How much frustration a ferromagnet on the line graph of the tungsten carbide net survives, J = (−1, −1, J₃)

Spins 1/2 sit on the infinite line graph of the tungsten carbide net (a site on each of its bonds, with two sites joined if those bonds meet). Its 3D cell has six sites (A1 to A6), and A2(0,0,1) is A2 shifted by (0,0,1) cells. Each cell's 30 bonds form three symmetry classes:
class 1, J₁ = −1: A1–A2, A1–A2(0,0,1), A3–A5, A3–A5(0,0,−1), A4–A6, A4–A6(0,0,−1) (making chains)
class 2, J₂ = −1: A1–A3, A1–A3(1,0,1), A1–A4, A1–A4(1,1,1), A2–A5, A2–A5(1,0,−1), A2–A6, A2–A6(1,1,−1), A3–A6, A3–A6(0,1,−1), A4–A5, A4–A5(0,−1,−1) (making a connected net)
class 3, J₃ > 0: A1–A5, A1–A5(1,0,0), A1–A6, A1–A6(1,1,0), A2–A3, A2–A3(1,0,0), A2–A4, A2–A4(1,1,0), A3–A4, A3–A4(0,1,0), A5–A6, A5–A6(0,1,0) (making sheets)
H = Σ J Sᵢ·Sⱼ counts each bond once, with ħ = 1. Bound J₃*, the largest J₃ at which the fully polarized state is a ground state.

Bounds are rounded outwards (lower ones down, upper ones up), and a tiny safety margin can shift even round values. Gaps and percentages come from the printed bounds.

Let p₁, p₂, p₃ average the singlet projector Π = 1/4 − S·S by class. A cell's energy exceeds the polarized state's by 6p₁ + 12p₂ − 12J₃p₃. Three spins obey aΠ₁₂ + bΠ₂₃ ≥ Π₁₃/(1/a + 1/b) for a, b > 0, like conductances in series. The path A1–A3–A5 spans a class-3 bond. Sharing each ferromagnetic coupling among that path's symmetry copies gives 1/2 to its one class-1 bond and 1 to its one class-2 bond. So J₃* ≥ 1/(2 + 1) = 1/3.

To test magnons of long wavelength, tilt the spins by small angles proportional to u = 0, 0, 0, 0, 0, 0 on A1, A2, A3, A4, A5, A6, growing by 1, 0 and 0 per cell along the axes. A bond's Π is then proportional to (Δu)², and by class Σ(Δu)² is 0, 4 × 1² = 4 and 4 × 1² = 4. So J₃* ≤ 4/4 = 1.

Each of these optimized states lies below the polarized one for J₃ over its entry, by interval arithmetic.
state | J₃* ≤
two magnons over 3000 nearby relative positions, with Bloch phases (0°, 0°, 0°) per cell | 0.855
three magnons over 9000 nearby relative positions, with Bloch phases (0°, 180°, 0°) per cell | 0.832
four magnons over 12000 nearby relative positions, with Bloch phases (0°, 0°, 0°) per cell | 0.830

Spread the coefficients of 6p₁ + 12p₂ − 12J₃p₃ over a cluster to make an operator W, perhaps with added terms whose weights cancel over equivalent places. If W ≥ 0, then summing its symmetry copies shows that no state lies below the polarized one, so J₃* ≥ J₃. Here are six of 50 clusters tried with tuned weights, each the best trade-off of bound and simplicity in its size range, except IV, picked as a weaker contrast:
I, A1 with four of its ten neighbours: A1, A5, A6, A3, A4
II, a tetrahedron with two of its 22 neighbours and two further sites: A1, A2, A3, A5, A4, A6, A4(0,0,1), A6(0,0,−1)
III, A1 with its ten neighbours: A1, A2, A2(0,0,1), A5, A6, A5(1,0,0), A6(1,1,0), A3, A4, A3(1,0,1), A4(1,1,1)
IV, a class-3 triangle with six of its 18 neighbours and three further sites: A1, A5, A6, A2, A3, A4, A2(0,0,1), A3(0,0,1), A4(0,0,1), A1(0,0,1), A5(0,0,1), A6(0,0,1)
V, A1 with its ten neighbours and two further sites: A1, A2, A2(0,0,1), A1(0,0,1), A1(0,0,−1), A5, A6, A5(1,0,0), A6(1,1,0), A3, A4, A3(1,0,1), A4(1,1,1)
VI, A1 with its ten neighbours and four further sites: A1, A2, A2(0,0,1), A5, A6, A5(1,0,0), A6(1,1,0), A3, A4, A3(1,0,1), A4(1,1,1), A3(1,0,0), A3(0,0,1), A4(0,0,1), A4(1,1,0)
The table has the best J₃ at which a search by Newton's method certified each, to 0.001, with the number of free weights in brackets.
cluster | sites | equal weights | tuned weights | added pair terms | added four-site terms | gap relative to 0.830 | seconds
I | 5 | 0.599 | 0.624 (3) | none free | 0.624 (4) | 25% | 0.2
II | 8 | 0.551 | 0.666 (4) | none free | 0.666 (13) | 20% | 0.7
III | 11 | 0.666 | 0.678 (6) | none free | 0.678 (23) | 18% | 0.9
IV | 12 | 0.584 | 0.666 (2) | none free | not run | 20% | 1
V | 13 | 0.605 | 0.678 (7) | 0.678 (11) | not run | 18% | 7
VI | 15 | 0.211 | 0.679 (9) | 0.679 (18) | not run | 18% | 80

At J₃ = 0.67, number the sites of III from 1 to 11 and share out these weights evenly:
Π, class 1, total 6: 2.6 over 1–2, 1–3; 3.4 over 4–8, 5–9, 6–10, 7–11
Π, class 2, total 12: 5.2 over 1–8, 1–9, 1–10, 1–11; 3.4 over 2–4, 2–5, 3–6, 3–7; 3.4 over 4–9, 5–8, 6–11, 7–10
Π, class 3, total −8.04: −3.14 over 1–4, 1–5, 1–6, 1–7; −2.6 over 2–8, 2–9, 3–10, 3–11; −1 over 4–5, 6–7; −1.3 over 8–9, 10–11
Interval Cholesky factorization proves W ≥ 0.051 outside the polarized multiplet, where it vanishes, so J₃* ≥ 0.67. The table's 0.678 comes from a separate certificate at that J₃, with the weights tuned to seven decimals.

The best lower bound is the table's entry for VI with tuned weights, whose certificate isn't printed. So 0.679 ≤ J₃* ≤ 0.830. Cluster VI closes 70% of the distance from 1/3 to 0.830. The softest single magnon found would put the threshold at 1.000, which the state of four magnons proves too high by at least 0.170.